Weighted clusters for a Kitaev–Heisenberg–Γ-type model on a three-coordinated hexagonal net, K = (1, 1), J = 0.5, Γ = −0.3

Spins 1/2 with Pauli matrices σ = (X, Y, Z) sit on an infinite three-coordinated hexagonal net. Its 3D cell has twelve sites (A1 to A12), and A12(1,0,−1) is A12 shifted by (1,0,−1) cells. Each cell's 18 bonds form two symmetry classes:
class 1, K₁ = 1: x-bonds A1–A2, A3–A4, A5–A11, A6–A7, A8–A9, A10–A12(1,0,−1) (making dimers)
class 2, K₂ = 1: y-bonds A1–A6, A2–A3, A4–A5, A7–A8, A9–A10(−1,0,1), A11–A12; z-bonds A1–A4(−1,−1,−1), A2–A7(−1,0,−1), A3–A11(0,1,1), A5–A10, A6–A9(0,−1,1), A8–A12(1,1,−1) (making chains)
H = Σ K σᵞᵢσᵞⱼ + J Σ σᵢ·σⱼ + Γ Σ (σᵅᵢσᵝⱼ + σᵝᵢσᵅⱼ) counts each bond once, with J = 0.5 and Γ = −0.3. Here γ is the bond's own axis, and α and β are the other two. Bound the ground-state energy per site, e.

Bounds are rounded outwards (lower ones down, upper ones up). Gaps and percentages come from the printed numbers.

Let k₁, k₂ be the means of ⟨σᵞσᵞ⟩ over each class, c₁, c₂ those of ⟨σ·σ⟩ over each class and g₁, g₂ those of ⟨σᵅσᵝ + σᵝσᵅ⟩ over each class. Then e = 0.5 k₁ + k₂ + 0.25 c₁ + 0.5 c₂ − 0.15 g₁ − 0.3 g₂. A symmetry that permutes the bonds' axes permutes X, Y and Z with them, by a rotation that includes time reversal if the permutation is odd. One bond is diagonal in Bell states, with levels −2.5, −0.5, 2.1, 0.9. Term by term, e ≥ −(3/2) × 2.5 = −3.7500.

Any state bounds e from above. These repeat a unit along the given cell vectors, perhaps with commuting or disjoint gates on top, so that interval arithmetic can evaluate them on the infinite lattice.
optimized unit | repeated by | e ≤
twelve unentangled spins | (1,0,0) (0,1,0) (0,0,1) | −1.4 + 10⁻⁶
twelve spins with 18 commuting gates exp(−iθSᶻSᶻ), one a bond, in local axes | (1,0,0) (0,1,0) (0,0,1) | −1.8033
one 12-site cluster | (1,0,0) (0,1,0) (0,0,1) | −1.7494
one 12-site cluster joined by three 4-site gates | (1,0,0) (0,1,0) (0,0,1) | −1.8487

For Anderson's cluster bound, spread one cell's total couplings, 6 for k₁, 12 for k₂, 3 for c₁, 6 for c₂, −1.8 for g₁ and −3.6 for g₂, over the matching terms in a cluster, to make an operator W. Averaged over its symmetry copies, ⟨W⟩ = 12e in the ground state, so e ≥ λ/12 for its lowest eigenvalue λ. The weights can be tuned, and other terms added with weights that cancel over equivalent places, since neither changes that average. These are four of 26 clusters tried with tuned weights, each the best trade-off of bound and simplicity in its size range, except III, picked as a weaker contrast:
I, a class-1 bond with its four neighbours: A1, A2, A3, A6, A7(−1,0,−1), A4(−1,−1,−1)
II, A1 with its three neighbours and four further sites: A1, A2, A6, A4(−1,−1,−1), A7, A3(−1,−1,−1), A9(0,−1,1), A5(−1,−1,−1)
III, A1 with its three neighbours and four further sites: A1, A2, A6, A4(−1,−1,−1), A9(0,−1,1), A5(−1,−1,−1), A10(−1,−1,−1), A10(−1,−1,2)
IV, A1 with its three neighbours and six further sites: A1, A2, A6, A4(−1,−1,−1), A3, A7(−1,0,−1), A7, A3(−1,−1,−1), A9(0,−1,1), A5(−1,−1,−1)

The table has certified lower bounds on e, with the number of free weights in brackets. The gap is from a row's best bound to the best trial state's energy, relative to that energy's magnitude, 1.8487.
cluster | sites | bonds by class | equal weights | tuned weights | added pair terms | added four-site terms | gap | seconds
I | 6 | 1+4 | −2.1278 | none free | −2.1230 (3) | none free | 15% | 0.1
II | 8 | 3+4 | −2.1423 | −2.0631 (6) | −2.0271 (68) | not run | 9.7% | 6
III | 8 | 1+6 | −2.4872 | −2.1533 (6) | −2.0703 (68) | not run | 12% | 6
IV | 10 | 3+6 | −2.1016 | −2.0123 (9) | not run | not run | 8.8% | 5
On IV, tuned weights close 35% of the gap from −2.1016.

Number the sites of IV from 1 to 10. Each row's terms share its weight evenly.
for | terms | equal weight | mean in a ground state of that W | tuned weight
k₁ | 1–2 | 2 | −0.426 | 3.8
k₁ | 3–7, 4–8 | 4 | −0.619 | 2.2
k₂ | 1–3, 1–4 | 4 | −0.426 | 7.5
k₂ | 2–5, 2–6 | 4 | −0.619 | 2.3
k₂ | 3–9, 4–10 | 4 | −0.619 | 2.2
c₁ | 1–2 | 1 | −1.229 | 1.8
c₁ | 3–7, 4–8 | 2 | −1.774 | 1.2
c₂ | 1–3, 1–4 | 2 | −1.229 | 3.6
c₂ | 2–5, 2–6 | 2 | −1.774 | 1.2
c₂ | 3–9, 4–10 | 2 | −1.774 | 1.2
g₁ | 1–2 | −0.6 | 0.168 | −1.6
g₁ | 3–7, 4–8 | −1.2 | 0.166 | −0.2
g₂ | 1–3, 1–4 | −1.2 | 0.168 | −3.1
g₂ | 2–5, 2–6 | −1.2 | 0.166 | −0.3
g₂ | 3–9, 4–10 | −1.2 | 0.166 | −0.2
Equal weights let c₂ be −1.774 on 3–9 but −1.229 on the equivalent 1–3. Tuning gives these two terms the weights 0.60 and 1.8, and both means become −1.519 in a mixture of the tuned W's lowest states. With these rounded weights, interval Cholesky factorization proves W ≥ −24.1472, so e ≥ −2.0123.

So −2.0123 ≤ e ≤ −1.8487, which is 0.4487 to 0.6123 below the unentangled state's −1.4. Diagonalizing 12 sites with periods (1,0,0) (0,1,0) (0,0,1) gives an uncertified −1.9777.
uncertified mean | optimum of cluster IV | best trial state | difference × coefficient in e
k₁ | −0.5323 | −0.5882 | −0.0280
k₂ | −0.5323 | −0.4269 | 0.1054
c₁ | −1.5201 | −1.4249 | 0.0238
c₂ | −1.5184 | −1.4091 | 0.0547
g₁ | 0.1648 | −0.0573 | 0.0333
g₂ | 0.1660 | 0.2518 | −0.0257
The last column adds up to 0.1635, which differs from cluster IV's gap of 0.1636 owing to rounding.

Retuning cluster II, without added terms, at other values of Γ gives these bounds, beside some of its uncertified means:
Γ | e ≥ | g₁ | g₂
−0.9 | −2.2587 | 0.29 | 0.28
−0.7 | −2.1798 | 0.24 | 0.24
−0.5 | −2.1147 | 0.19 | 0.20
−0.1 | −2.0256 | 0.09 | 0.10
0.1 | −2.0253 | −0.08 | −0.09
0.5 | −2.1427 | −0.29 | −0.29
Used as a trial state at another Γ, the original ground state has energy e + (0.5 g₁ + g₂)(Γ + 0.3), which can't be below that row's bound. Since e ≤ −1.8487, Γ = 0.5 gives 0.5 g₁ + g₂ ≥ (−2.1427 + 1.8487)/0.8 ≥ −0.368 and Γ = −0.9 gives 0.5 g₁ + g₂ ≤ (−2.2587 + 1.8487)/(−0.6) ≤ 0.684.